Anisotropic Rabi model with a Kerr term: fifth level of a sector

A doublet (σz = ±1, σ₊ = σ₋† = |↑⟩⟨↓|) couples to an untruncated oscillator a. In units of a's quantum,
H = a†a + 0.1σz + 0.02a†²a² + 0.8(aσ₊ + a†σ₋) + 0.2(a†σ₊ + aσ₋).
Enclose the fifth-lowest eigenvalue E among the states that H connects to |0,↓⟩ (no quanta).

Bounds are rounded outwards (lower ones down, upper ones up). Gaps come from the printed numbers.

aσ₊ annihilates |0,↓⟩, and a†σ₊ and a†σ₋ alternately generate |0,↓⟩, |1,↑⟩, |2,↓⟩, |3,↑⟩, |4,↓⟩, …. In this chain d(n) = ⟨n|H|n⟩ and β(n) = ⟨n−1|H|n⟩², counting sites from 0.
|2j,↓⟩: d(2j) = 2j − 0.1 + 0.02(2j)(2j−1) = 0.08j² + 1.96j − 0.1, β(2j) = 0.64(2j).
|2j+1,↑⟩: d(2j+1) = (2j+1) + 0.1 + 0.02(2j+1)(2j) = 0.08j² + 2.04j + 1.1, β(2j+1) = 0.04(2j+1).
Thus d = −0.1, 1.1, 1.94, 3.22, 4.14, 5.5, 6.5, 7.94, … and β = 0, 0.04, 1.28, 0.12, 2.56, 0.2, 3.84, 0.28, ….

For any weight q > 0, a link can lower the energy by at most qψ(n)² + (β/q)ψ(n−1)², by a completed square. So H ≥ diag R, with R(n) = d(n) − q(n) − β(n+1)/q(n+1) and q(0) = 0. For the tail, q(2j) = 0.4(2j) and q(2j+1) = 0.32(2j+1) give
R(2j) = 0.08j² + 1.96j − 0.1 − 0.4(2j) − 0.125 = 0.08j² + 1.16j − 0.225,
R(2j+1) = 0.08j² + 2.04j + 1.1 − 0.32(2j+1) − 1.6 = 0.08j² + 1.4j − 0.82.
Beyond site 8, R(n) ≥ R(9) = 6.06 ≥ x = 3.913, so there the pivots of H − x, eliminated inwards by p(n) = d(n) − x − β(n+1)/p(n+1), are at least q(n). From q(9) = 2.88, rounding down:
p(8): 5.107 − 0.36/2.88 → 4.982
p(7): 4.027 − 5.12/4.982 → 2.999
p(6): 2.587 − 0.28/2.999 → 2.493
p(5): 1.587 − 3.84/2.493 → 0.046
p(4): 0.227 − 0.2/0.046 → −4.121
p(3): −0.693 + 2.56/4.121 → −0.072
p(2): −1.973 + 0.12/0.072 → −0.307
p(1): −2.813 + 1.28/0.307 → 1.356
p(0): −4.013 − 0.04/1.356 → −4.043
With four negative pivots, Sylvester's law of inertia allows at most four levels below x, so E ≥ 3.913.

Cutting the chain after site 8 can only raise each level (Ritz). At x = 3.915, rounding up:
p(8): 5.105 → 5.105
p(7): 4.025 − 5.12/5.105 → 3.023
p(6): 2.585 − 0.28/3.023 → 2.493
p(5): 1.585 − 3.84/2.493 → 0.045
p(4): 0.225 − 0.2/0.045 → −4.219
p(3): −0.695 + 2.56/4.219 → −0.088
p(2): −1.975 + 0.12/0.088 → −0.611
p(1): −2.815 + 1.28/0.611 → −0.72
p(0): −4.015 + 0.04/0.72 → −3.959
Five are negative, so E < 3.915.

Likewise, with more digits and enough sites to converge, for levels 1 to 6:
level | uncoupled | lower | upper
1 | −0.1 | −0.1625 | −0.1624
2 | 1.1 | 0.3528 | 0.3529
3 | 1.94 | 1.9394 | 1.9395
4 | 3.22 | 2.7813 | 2.7814
5 | 4.14 | 3.9140 | 3.9141
6 | 5.5 | 5.3879 | 5.3880
Levels 1 and 2 stay at least 0.515 apart.

Levels 4 to 6 have the mean spacing D ≈ 1.30. Each row is a separate certificate, whose pivots keep more digits than the worked ones.
last site kept | lower (pivots) | upper (chain cut there) | gap/D | time
4 | 2.30 (tail) | 5.36 | 2.4 | 3 ms
5 | 3.85 | 5.08 | 0.95 | 3 ms
6 | 3.902 | 3.948 | 0.035 | 3 ms
8 | 3.91392 | 3.91421 | 2.2e-4 | 4 ms
9 | 3.914049 | 3.914089 | 3.1e-5 | 4 ms
11 | 3.914071269 | 3.914071294 | 1.9e-8 | 5 ms
(tail): set by the least R further out.

The uncertified eigenvector's largest weights are 57.9% on |5,↑⟩, 35.8% on |6,↓⟩ and 4.1% on |3,↑⟩, with ⟨a†a⟩ ≈ 5.29 and ⟨σz⟩ ≈ 0.263.